Bounds from concavity in the two-orbital Kanamori model on the cross-linked ladder at n = 2

Spin-½ electrons move on an infinite one-dimensional lattice with sites A and B in each cell. Each site i also has a second orbital, labelled i′. Each cell's bonds, with the far end's cell offset in brackets, are of three types:
  α (legs): A–A(1), B–B(1), with t = 1, t′ = 0.5
  β (rungs): A–B, with t = 0.5, t′ = 0.25
  γ (diagonals): A–B(1), B–A(1), with t = −0.5, t′ = −0.25
Each site has five bonds.

  H = Σ_bonds [−t T_ij − t′ T_i′j′] + Σ_sites [U d_i + U₂ d_i′ + ε′ n_i′ + U′ n_i n_i′ − J_H(2 S_i·S_i′ + (1/2) n_i n_i′ − P_ii′)],

with T_ij = Σ_σ (c†_iσ c_jσ + h.c.), n_i = n_i↑ + n_i↓, d_i = n_i↑ n_i↓, S_i the spin at i and P_ij = c†_i↑ c†_i↓ c_j↓ c_j↑ + h.c. Here U = 4, U₂ = 4, ε′ = 2, U′ = 2 and J_H = 1. There are n = 2 electrons per site, or 4 per cell, and e is the ground-state energy per site. Let x = −0.5 be the hopping on the γ bonds. What do energy bounds at other values of x prove about w = ⟨∂H/∂x⟩ per site, in any ground state at x = −0.5?

Bounds on e and w are rounded outwards (lower ones down, upper ones up). Gaps come from the printed numbers.

Here w = −⟨T_ij on γ bonds⟩, averaged over equivalent terms. The ground state at x = −0.5 is a trial state at any other x, so e(x) ≤ e(−0.5) + (x + 0.5)w. A lower bound at a larger x therefore limits w from below, and one at a smaller x from above.

Lower bounds come from Anderson's argument. In a symmetry-averaged state equivalent terms have equal means, so one cell of H − μ Σ (n_i + n_i′) has the same mean as any cluster operator h with the same total coefficient for each type of term. That mean is at least the lowest level of h over all particle numbers. All sites are equivalent. The coefficients are optimized on the sites A0 B0 A1, and then on A0 B0 A1 B1, in 2 s a point. Sites are named by position, so B1 is site B of cell 1. Upper bounds are from matrix-product states of bond dimension up to 56. The gap between the two is given relative to the energy that the upper bound gains over uncorrelated sites, filled at random so as to minimize just the on-site terms.

At x = −0.5, with sites numbered from 1 as listed, the coefficients on three sites, at μ = 4.08, round to
  h = −2 T_13 − T_1′3′ − 0.5 T_12 − 0.25 T_1′2′ + T_23 + 0.5 T_2′3′ + 0.7 P_11′ + 0.13 P_22′ + 1.17 P_33′ − 1.3 S_1·S_1′ + 0.06 S_2·S_2′ − 2.76 S_3·S_3′ + 2.94 d_1 + 0.8 d_2 + 4.26 d_3 + 2.49 d_1′ + 0.44 d_2′ + 5.07 d_3′ + 0.84 n_1 n_1′ − 0.11 n_2 n_2′ + 2.27 n_3 n_3′ − 1.09 n_1′ + 0.11 n_2′ − 3.18 n_3′ − 2.95 n_1 − 0.04 n_2 − 5.17 n_3.
With 0, 1, 2, … electrons the lowest levels are about 0.00, −6.41, −10.95, −12.70, −13.41, −13.783, −13.785, −13.781, −13.41, −10.92, −7.65, −3.39, 3.36. The proved minimum gives e ≥ [−13.7848 + 4.08 × 4]/2 ≥ 1.267. A separate certificate, not shown, has less rounded coefficients, and its own minimum over all particle numbers gives 1.269.

At x = −1, the coefficients on three sites, at μ = 3.84, round to
  h = −2 T_13 − T_1′3′ − 0.5 T_12 − 0.25 T_1′2′ + 2 T_23 + 0.5 T_2′3′ + 0.4 P_11′ + 0.17 P_22′ + 1.43 P_33′ − 0.81 S_1·S_1′ − 0.48 S_2·S_2′ − 2.71 S_3·S_3′ + 1.98 d_1 + 1.75 d_2 + 4.27 d_3 + 2.11 d_1′ + 0.18 d_2′ + 5.71 d_3′ + 0.66 n_1 n_1′ + 0.11 n_2 n_2′ + 2.23 n_3 n_3′ − 0.72 n_1′ + 0.03 n_2′ − 2.99 n_3′ − 1.41 n_1 − 0.86 n_2 − 5.41 n_3.
The levels are about 0.00, −6.73, −11.17, −12.59, −13.79, −14.031, −14.044, −13.91, −13.45, −10.40, −6.93, −2.16, 5.28. The proved minimum gives e ≥ [−14.0439 + 3.84 × 4]/2 ≥ 0.658.

The table's other lower bounds, including all those on 4 sites, come from separate certificates that are not shown. Unless stated otherwise, what follows uses the better lower bound in each row.
x | lower bound, 3 sites | lower bound, 4 sites | upper bound | uncorrelated sites | gap
−2 | −0.775 | −0.147 | – | – | –
−1.5 | −0.012 | 0.747 | – | – | –
−1 | 0.658 | 1.407 | 2.234 | 3.000 | 108%
−0.75 | 0.974 | 1.556 | – | – | –
−0.5 | 1.269 | 1.610 | 2.431 | 3.000 | 144%
−0.375 | 1.381 | 1.623 | – | – | –
−0.25 | 1.463 | 1.631 | 2.434 | 3.000 | 142%
−0.125 | 1.516 | 1.635 | – | – | –
0 | 1.547 | 1.637 | – | – | –

The chords from x = −0.5 are:
  to −2: w ≤ (2.431 + 0.147)/1.5 ≤ 1.719
  to −1.5: w ≤ (2.431 − 0.747) ≤ 1.684
  to −1: w ≤ (2.431 − 1.407)/0.5 ≤ 2.048
  to −0.75: w ≤ (2.431 − 1.556)/0.25 ≤ 3.500
  to −0.375: w ≥ (1.623 − 2.431)/0.125 ≥ −6.464
  to −0.25: w ≥ (1.631 − 2.431)/0.25 ≥ −3.200
  to −0.125: w ≥ (1.635 − 2.431)/0.375 ≥ −2.123
  to 0: w ≥ (1.637 − 2.431)/0.5 ≥ −1.588
So −1.588 ≤ w ≤ 1.684, from x = 0 and −1.5. The trial state has 0.029 (uncertified). With three sites the range is −1.768 to 2.138. The short chord to −0.375 is not the best, and over so small a step the gap 0.821 amounts to 6.6 in w.

At x = −1 the best chords go to 0 and −2: w ≥ (1.637 − 2.234) ≥ −0.597 and w ≤ (2.234 + 0.147) ≤ 2.381, against 0.503 in the trial state.
At x = −0.25 the best chords go to 0 and −1.5: w ≥ (1.637 − 2.434)/0.25 ≥ −3.188 and w ≤ (2.434 − 0.747)/1.25 ≤ 1.350, against 0.009 in the trial state.
These two ranges overlap, so they do not prove that w changes at all. Concavity also fills in the table: e(−0.4375) is at least the average of 1.610 and 1.623, so at least 1.616, and at most 2.431 + 0.0625 × (1.684) ≤ 2.537.